A ground-state bootstrap for a spin-½ chain with XX, XZ, ZX and X terms

Each site n ∈ ℤ has a spin ½, with Pauli matrices Xₙ, Yₙ, Zₙ, and

H = Σₙ [XₙXₙ₊₁ − 0.5 (XₙZₙ₊₁ + ZₙXₙ₊₁) + Xₙ].

Without a trial state, bound ⟨Xₙ⟩ and the energy per site, e, in every translation-invariant ground state.

Bounds are rounded outwards (lower ones down, upper ones up). Widths and percentages come from the printed bounds.

A ground state is stationary and no local operator A can lower its energy, so ⟨[H, A]⟩ = 0 and ⟨A†[H, A]⟩ ≥ 0. Here

[H, Xₙ] = 2i(−0.5Xₙ₋₁Yₙ − 0.5YₙXₙ₊₁),
[H, Yₙ] = 2i(Zₙ + 0.5Xₙ₋₁Xₙ + Xₙ₋₁Zₙ − 0.5Zₙ₋₁Zₙ + 0.5XₙXₙ₊₁ + ZₙXₙ₊₁ − 0.5ZₙZₙ₊₁),
[H, Zₙ] = 2i(−Yₙ − Xₙ₋₁Yₙ + 0.5Zₙ₋₁Yₙ − YₙXₙ₊₁ + 0.5YₙZₙ₊₁).

A semidefinite program over locally translation-invariant density matrices on three spins gives only ⟨Xₙ⟩ ≥ −1. Each line adds one equation, or the real part of one inequality, rescaled and with its strings translated to the origin. It was picked for its gain and brevity, from up to 12 violated ones tried at that step. Its value at the previous optimum and the program's new bound follow.
- A = Y₂ + 2iZ₂ − 2iX₁Z₂: ⟨3X₁ − 4Z₁ − 10X₁X₂ + 7X₁Z₂ + 3Z₁X₂ − 4X₁X₃ + 2X₁Z₃ + 8X₁X₂X₃ − 4X₁X₂Z₃⟩ ≥ 0 (was −25.00), and now ⟨Xₙ⟩ ≥ −0.749.
- A = Y₁X₂: ⟨X₁ + 2Z₁ + 2Z₁X₂ + X₁X₂X₃ + 2X₁Z₂X₃ − Y₁Y₂X₃ − Z₁Z₂X₃⟩ = 0 (was −1.61), and now ⟨Xₙ⟩ ≥ −0.612.
- A = 2X₁ − X₁X₂ + 2iY₁X₂: ⟨2Z₁ + 8X₁X₂ − 5X₁Z₂ − 9Z₁X₂ + 4X₁X₃ + 2X₁Z₂X₃ − 2Z₁Z₂X₃⟩ ≤ −4 (was 0.76), and now ⟨Xₙ⟩ ≥ −0.553.
- A = 2Y₁ − 2iX₁X₂ − iX₁Z₂: ⟨5X₁ − 2Z₁ + 12X₁X₂ − 11X₁Z₂ + 8Y₁Y₂ − 10Z₁X₂ + 4X₁X₃ + 2X₁Z₃⟩ ≤ −4 (was −3.31), and now ⟨Xₙ⟩ ≥ −0.547.

Starting afresh from ⟨Xₙ⟩ ≤ 1:
- A = 2Y₂ − iZ₂ − 2iX₁Z₂: ⟨58X₁ − 8Z₁ + 44X₁X₂ − 17X₁Z₂ − 9Z₁X₂ + 16X₁X₃ − 8X₁Z₃ + 8X₁X₂X₃ − 4X₁X₂Z₃⟩ ≤ −24 (was 126.00), and now ⟨Xₙ⟩ ≤ 0.162.
- A = 2Z₁ + 2iY₁X₂ − iY₁Z₂: ⟨36X₁ − 4Z₁ + 36X₁X₂ − 15X₁Z₂ − 13Z₁X₂ + 16X₁X₃ − 8X₁Z₃ − 8Z₁X₃ + 4Z₁Z₃⟩ ≤ −20 (was −17.82), and now ⟨Xₙ⟩ ≤ 0.139.
- A = 2Z₁ + 2iY₁X₂ + Z₁X₂: ⟨29X₁ − 2Z₁ + 22X₁X₂ − 4X₁Z₂ − 9Z₁X₂ + 8X₁X₃ − 4Z₁X₃ + 4X₁X₂X₃ − 2X₁Z₂X₃ − 2Z₁X₂X₃⟩ ≤ −12 (was −10.83), and now ⟨Xₙ⟩ ≤ 0.126.
- A = X₁Y₂: ⟨X₁ + 2Z₁ + 2X₁Z₂ + X₁X₂X₃ − X₁Y₂Y₃ + 2X₁Z₂X₃ − X₁Z₂Z₃⟩ = 0 (was 0.90), and now ⟨Xₙ⟩ ≤ 0.108.

Starting afresh from e ≤ 2.156:
- A = 2Y₂ − iZ₂ − 2iX₁Z₂: ⟨58X₁ − 8Z₁ + 44X₁X₂ − 17X₁Z₂ − 9Z₁X₂ + 16X₁X₃ − 8X₁Z₃ + 8X₁X₂X₃ − 4X₁X₂Z₃⟩ ≤ −24 (was 130.12), and now e ≤ −0.250.
- A = 2Y₁Y₂ + Z₁X₂ + 2Z₁Z₂: ⟨X₁ + 2Z₁ + 18X₁X₂ − 6X₁Z₂ − 11Z₁X₂ + 2Z₁Z₂ − 18X₁X₃ + 8X₁Z₃ + 4Z₁X₃ − 2Z₁Z₃⟩ ≤ 0 (was 13.72), and now e ≤ −0.344.
- A = 2X₂ − X₁X₂ + iX₁Y₂: ⟨2X₁ − 4Z₁ − 4X₁X₂ + 9X₁Z₂ + 7Z₁X₂ − 4X₁X₃ − 4X₁Z₂X₃ + 2X₁Z₂Z₃⟩ ≥ 4 (was −4.77), and now e ≤ −0.377.

The state may be averaged over complex conjugation and over the Pauli strings that commute with H, which settles many equations. With the remaining ones that fit the window (for single strings A within it), and the inequalities of all A on k adjacent spins, the bounds are as follows. Widths are those of e, relative to the estimate |e| ≈ 1.26419 from the trial state below.

spins | k | equations | ⟨Xₙ⟩ | e | width / |e| | time
3 | 2 | 5 | −0.529 to −0.093 | −1.311 to −0.879 | 34% | 0.1 s
4 | 3 | 22 | −0.373 to −0.111 | −1.285 to −1.106 | 14% | 0.7 s
5 | 3 | 92 | −0.370 to −0.114 | −1.26979 to −1.121 | 12% | 2 s
6 | 3 | 376 | −0.309 to −0.114 | −1.2693 to −1.155 | 9.0% | 37 s

A matrix-product state of bond dimension 16 has ⟨Xₙ⟩ = −0.1159 and proves e ≤ −1.26419. On five spins:

conditions | ⟨Xₙ⟩
equations only | −0.768 to 0.956
equations, k = 1 | −0.492 to 0.053
equations, k = 2 | −0.413 to −0.100
equations, k = 3 | −0.370 to −0.114
e ≤ −1.26419 only | −0.207 to −0.073
equations, k = 3, e ≤ −1.26419 | −0.152 to −0.114

The interval from commutators, of width 0.256, is 1.9 times wider than the one from the trial energy, of width 0.134. On five spins positivity alone gives e ≥ −1.27326, and commutators raise that to −1.26979, closing about 38% of its gap to −1.26419. Without a trial state, the best bounds are −0.309 ≤ ⟨Xₙ⟩ ≤ −0.114 and −1.2693 ≤ e ≤ −1.155. They come from the first table's row for six spins. The programs' certificates are not printed.